Bosons with three-body repulsion on the hexagonal diamond lattice at fixed chemical potential: moment bootstrap

Each site of the infinite hexagonal diamond lattice (puckered honeycomb layers, joined by axial bonds) holds any number of bosons, n = b†b. A site has 3 layer bonds and 1 axial bond.
H = −Σ_layer (b_i†b_j + h.c.) − Σ_axial (b_i†b_j + h.c.) + 10 Σ n_i(n_i − 1) + (20/3) Σ n_i(n_i − 1)(n_i − 2) − 28 Σ n_i.
Bound e, the lowest energy per site over all particle numbers.

Bounds and proved ranges are rounded outwards (lower ends down, upper ends up). Gaps come from the rounded bounds.

For a first lower bound, dropping (b_i − b_j)†(b_i − b_j) ≥ 0 from every bond leaves 10n(n − 1) + (20/3)n(n − 1)(n − 2) − 32n on each site. For n = 0, 1, 2, … this convex function starts 0, −32, −44, 4, 152, so e ≥ −44.

Trial states give the upper bounds −36.115 from a mean-field product with ⟨n⟩ = 1.91 and |⟨b⟩| = 0.53; −36.224 from a product of clusters of 4 sites. A pair gas starts from n = 2 everywhere, with energy −36. Exciting a bond to the normalized first-order correction to its two sites costs Δ = 60, with matrix element τ = 2√3 on layer and axial bonds. Let ψ be the square root of a distribution that excites disjoint bonds with weight y² each, y = 0.056. As ψ ≥ 0 and no off-diagonal element of H is positive, other hops can be dropped, and a bond that is excited with probability w adds at most w(Δ − 2τ/y). The monomer–dimer recursion gives w ≥ 0.0030688. With 3/2 and 1/2 bonds per site that adds at most −0.3910, so e ≤ −36.391.

The bootstrap works with the moments of a large periodic lattice's ground state, which stays a ground state when averaged over the space group, complex conjugation and the global phase. Let 1 be a neighbour of site 0 across a layer bond and 2 be a neighbour across an axial bond, and average over the choices. Then
e = −28⟨n⟩ + 10⟨b†²b²⟩ + (20/3)⟨b†³b³⟩ − 3⟨b₀†b₁⟩ − ⟨b₀†b₂⟩.
Minimizing this under constraints that the ground state obeys gives a lower bound. For any operators O, the matrix ⟨O†O′⟩ is positive (positivity), and ⟨[H, O]⟩ = 0 (stationarity). As no O can lower the energy, the matrix G(O, O′) = ½⟨O†[H, O′] + O′†[H, O]⟩ is positive too (stability). For example,
G(b, b) = 28⟨n⟩ − 20⟨b†²b²⟩ − 20⟨b†³b³⟩ + 3⟨b₀†b₁⟩ + ⟨b₀†b₂⟩
G(b†, b†) = −28 + 12⟨n⟩ + 80⟨b†²b²⟩ + 20⟨b†³b³⟩ − 3⟨b₀†b₁⟩ − ⟨b₀†b₂⟩
G(n, n) = 3⟨b₀†b₁⟩ + ⟨b₀†b₂⟩
G(b², b²) = 36⟨b†²b²⟩ − 80⟨b†³b³⟩ − 40⟨b†⁴b⁴⟩ + 6⟨b₀†²b₀b₁⟩ + 2⟨b₀†²b₀b₂⟩
G(b†b², b†b²) = 8⟨b†²b²⟩ − 112⟨b†³b³⟩ − 120⟨b†⁴b⁴⟩ − 20⟨b†⁵b⁵⟩ + 6⟨b₀†²b₀b₁⟩ + 2⟨b₀†²b₀b₂⟩ + 3⟨b₀†³b₀²b₁⟩ + ⟨b₀†³b₀²b₂⟩
G(b†², b†²) = −72 + 336⟨n⟩ + 924⟨b†²b²⟩ + 400⟨b†³b³⟩ + 40⟨b†⁴b⁴⟩ − 12⟨b₀†b₁⟩ − 4⟨b₀†b₂⟩ − 6⟨b₀†²b₀b₁⟩ − 2⟨b₀†²b₀b₂⟩
G(b, b†b²) = 8⟨b†²b²⟩ − 60⟨b†³b³⟩ − 20⟨b†⁴b⁴⟩ + 3⟨b₀†²b₀b₁⟩ + ⟨b₀†²b₀b₂⟩

The first rung is positivity for the operators 1, b₀², b₀³, and b, b† and n on site 0 and its 4 neighbours. Later rungs add stationarity and stability, which grow with the moments in use, and these groups of operators with their adjoints (not counting any that the first rung has):
hops (8 operators): b_i†b_j, n_j on bonds at site 0
far (24 operators): b within two steps
two-step (36 operators): b_i†b_k for two-step paths that contain site 0
cubics (42 operators): b_i, n_i b_i, n_i b_j, b_i†b_j² on the hops' bonds
pairs (17 operators): b_i², b_i b_j there
quartics (25 operators): b_i†²b_i², b_i†²b_i b_j, n_i n_j there
integers: ⟨O†(n₀ − m)(n₀ − m − 1)O′⟩ is positive, for m = 0…3 and O of degree 2 or less
Each dual certificate is checked in interval arithmetic. Its residual is controlled by a priori bounds ⟨b†ᵏbᵏ⟩ ≤ 2.6, 4.2, 4.9, 3.6, … for k = 1, 2, …, which follow from G(bᵏ, bᵏ) ≥ 0.

Each row keeps the earlier constraints. Where there was a choice, the first column shows the gap that each candidate would leave, and the best was taken. Gaps to −36.391 are relative to the size of the best trial state's retained hopping energy, which is 0.759.
gap if added | added | moments | largest matrix | e ≥ | gap | seconds (other candidates excluded)
– | first rung | 11 | 6 | −44.101 | 1016% | 0.03
– | stationarity and stability | 27 | 6 | −44.101 | 1016% | 0.03
hops 428%, far 1016%, two-step 660%, cubics 266%, pairs 1016%, quartics 921%, integers 999% | cubics | 83 | 26 | −38.407 | 266% | 0.07
hops 207%, far 254%, two-step 229%, pairs 266%, quartics 216%, integers 146% | integers | 90 | 26 | −37.498 | 146% | 0.1
hops 115%, far 131%, two-step 125%, pairs 144%, quartics 116% | hops | 147 | 26 | −37.264 | 115% | 0.3
far 106%, two-step 113%, pairs 104%, quartics 84% | quartics | 232 | 39 | −37.030 | 84% | 0.3
far 77%, two-step 80%, pairs 82% | far | 296 | 39 | −36.975 | 77% | 0.4
two-step 72%, pairs 76% | two-step | 433 | 75 | −36.934 | 72% | 0.8
– | pairs | 450 | 75 | −36.929 | 71% | 1
The last rung has 27 stationarity equations. Its gap is 178% without integers, 100% without stability, 95% without hops, 91% without cubics, 87% without quartics, 78% without far, 76% without two-step, 72% without stationarity and 72% without pairs.

Some optimal moments of the first and last rungs follow. They are uncertified, and quantities at an optimum use their unrounded values. Extremizing a moment on the last rung, with the energy held below the best trial state's, proves a range for it. A dash marks a first-rung moment that isn't in e.
moment | first rung | last rung | proved range
⟨n⟩ | 2.10 | 1.89 | 1.68 to 2.01
⟨b†²b²⟩ | 2.31 | 1.80 | 1.38 to 2.06
⟨b₀†b₁⟩ | 2.10 | 0.62 | 0.12 to 0.95
⟨b₀†b₂⟩ | 2.10 | 0.62 | −0.10 to 1.00
⟨n₀n₁⟩ | – | 3.55 | 2.77 to 4.02
⟨b†³b³⟩ | 0.00 | 0.07 | 0.005 to 0.23
The bounds leave open whether the density is exactly 2. In all, −36.929 ≤ e ≤ −36.391. Fitted to the last rung's moments, the operator A ≈ b₀ − 0.7n₀b₀ − 0.085 Σ_layer b_j − 0.085 Σ_axial b_j + 0.25n₀ Σ_layer b_j + 0.25n₀ Σ_axial b_j − 0.37 Σ_layer n_j b_j − 0.37 Σ_axial n_j b_j has ⟨A†A⟩ = 0.042 before rounding, against 1.9 for its first term alone, so its square is a nearly tight constraint.

With stationarity, stability, cubics, integers and hops added, at other chemical potentials:
coefficient of Σ n | e ≥ | trial state's e | ⟨n⟩
−18 | −20.68 | −19.60 | 1.10 to 1.74
−23 | −28.40 | −27.23 | 1.33 to 1.96
−33 | −46.80 | −46.39 | 1.82 to 2.02
−38 | −56.67 | −56.39 | 1.922 to 2.015